A sum of squares for a Kitaev–Γ model on an open chain of three sites

Each site has a spin ½ with Pauli matrices X, Y, Z, and a string is a product of these. Enclose the lowest eigenvalue E₀ of
  (a) H = 3Z₁Z₂ + 3X₂X₃ + 2X₁Y₂ + 2Y₁X₂ + 2Y₂Z₃ + 2Z₂Y₃
  (b) H = −2Z₁Z₂ − 2X₂X₃ + 2X₁Y₂ + 2Y₁X₂ + Y₂Z₃ + Z₂Y₃

Bounds are rounded outwards (lower ones down, upper ones up). Unless stated otherwise, percentages come from the rounded numbers as printed.

(a) Giving each term its own lowest eigenvalue, E₀ ≥ −14. The aim is to write the energy as a constant plus squares A†A, whose means cannot be negative. In A†A, two strings with real coefficients leave a cross term only if they commute, and a relative factor i reverses that. Take
  A₁ = 9Z₁Z₂ − 5X₂X₃ + 8X₁Y₂ + 11Y₁X₂ − 5Z₂Y₃ + 5iZ₁Y₂X₃ + 3iY₁Z₂Z₃ − 6iY₁Y₂Y₃ + 5Y₁X₃ − X₁Z₃
    A₁†A₁ = 412 + 154Y₁X₂ + 148X₁Y₂ + 16Z₁Y₃ + 236X₂X₃ − 6X₁Z₃ + 160Y₂Z₃ + 232Z₁Z₂ + 162Z₂Y₃
Let W = A₁†A₁, and compare it with the energy term by term:
operator | coefficient in W | in 80H
Z₁Z₂ | 232 | 240
X₂X₃ | 236 | 240
X₁Y₂ | 148 | 160
Y₁X₂ | 154 | 160
Y₂Z₃ | 160 | 160
Z₂Y₃ | 162 | 160
Z₁Y₃ | 16 | 0
X₁Z₃ | −6 | 0
1 | 412 | 0
So 80H = W − 412 + 8Z₁Z₂ + 4X₂X₃ + 12X₁Y₂ + 6Y₁X₂ − 2Z₂Y₃ − 16Z₁Y₃ + 6X₁Z₃. As ⟨W⟩ ≥ 0 and no string's mean exceeds 1 in size, E₀ ≥ (−412 − 8 − 4 − 12 − 6 − 2 − 16 − 6)/80 = −5.825.

For an upper bound, take the state (unnormalized, with Z = 1 on ↑):
  |↑↑↑⟩ + i|↑↓↑⟩ − 2|↑↓↓⟩ − |↓↑↑⟩ + 2i|↓↑↓⟩ − i|↓↓↑⟩ on sites 1, 2 and 3, with ⟨X₁Y₂⟩ = ⟨Y₂Z₃⟩ = 1/3, ⟨Y₁X₂⟩ = ⟨Z₁Z₂⟩ = ⟨X₂X₃⟩ = ⟨Z₂Y₃⟩ = −2/3
This gives ⟨H⟩ = 3·(−2/3) + 3·(−2/3) + 2·(1/3) + 2·(−2/3) + 2·(1/3) + 2·(−2/3) = −16/3 ≤ −5.3333.

Hence −5.825 ≤ E₀ ≤ −5.3333, a gap of 9.2% of the trial energy's depth below the spectrum's mean (at 0). Numerically (uncertified) E₀ ≈ −5.3485, so the lower bound has 97% of the slack.

(b) Term by term, E₀ ≥ −10. Take
  A₁ = 3Z₁Z₂ + 3X₁Y₂ + X₁Z₃ + Z₁Y₃
    A₁² = 20 + 18Y₁X₂ + 6Z₂Y₃ + 6Y₂Z₃ − 2Y₁X₃
  A₂ = 3Z₁ − 6Z₂ + 3iX₁X₂ + iY₁Y₂ + 4iY₂X₃
    A₂†A₂ = 71 − 42Z₁Z₂ − 30Y₁X₂ + 42X₁Y₂ − 48X₂X₃ + 8Y₁X₃
Let W = 4A₁² + A₂†A₂:
operator | in W | in 24H
Z₁Z₂ | −42 | −48
X₂X₃ | −48 | −48
X₁Y₂ | 42 | 48
Y₁X₂ | 4·18 − 30 = 42 | 48
Y₂Z₃ | 4·6 = 24 | 24
Z₂Y₃ | 4·6 = 24 | 24
Y₁X₃ | 4·(−2) + 8 = 0 | 0
1 | 4·20 + 71 = 151 | 0
So 24H = W − 151 − 6Z₁Z₂ + 6X₁Y₂ + 6Y₁X₂. Thus E₀ ≥ (−151 − 6 − 6 − 6)/24 = −169/24 ≥ −7.0417.

For an upper bound, start from the uniform mixture with Y₁X₂ = −1, Z₁Z₂ = 1. With c = cos θ and s = sin θ, U = exp(iθG/2) has U†PU = cP + i·sPG if P anticommutes with G. Apply U in turn for
  G = Z₁Y₂X₃, c₁ = 15/17, s₁ = −8/17
  G = Y₁Y₂Y₃, c₂ = 12/13, s₂ = 5/13
  G = Z₁X₂Z₃, c₃ = 24/25, s₃ = −7/25
Only products of the fixed strings have nonzero means in the starting state, so ⟨Z₁Z₂⟩ = c₁c₃ − s₁s₂s₃ = 176/221, ⟨X₂X₃⟩ = −s₁c₃ − c₁s₂s₃ = 3021/5525, ⟨X₁Y₂⟩ = −c₁c₂ = −180/221, ⟨Y₁X₂⟩ = −c₂c₃ = −288/325, ⟨Y₂Z₃⟩ = s₁s₂c₃ + c₁s₃ = −93/221, ⟨Z₂Y₃⟩ = −s₂ = −5/13. This gives ⟨H⟩ = −2·(176/221) − 2·(3021/5525) + 2·(−180/221) + 2·(−288/325) − 93/221 − 5/13 ≤ −6.8930.

Hence −7.0417 ≤ E₀ ≤ −6.8930, a gap of 2.2% of the trial energy's depth below the spectrum's mean (at 0). Numerically E₀ ≈ −6.8990, so the lower bound has 96% of the slack. Of the unrounded lower bound's slack in the ground state, in shares rounded to add up, the squares in turn hold 6%, 9%, and the leftover terms 85%.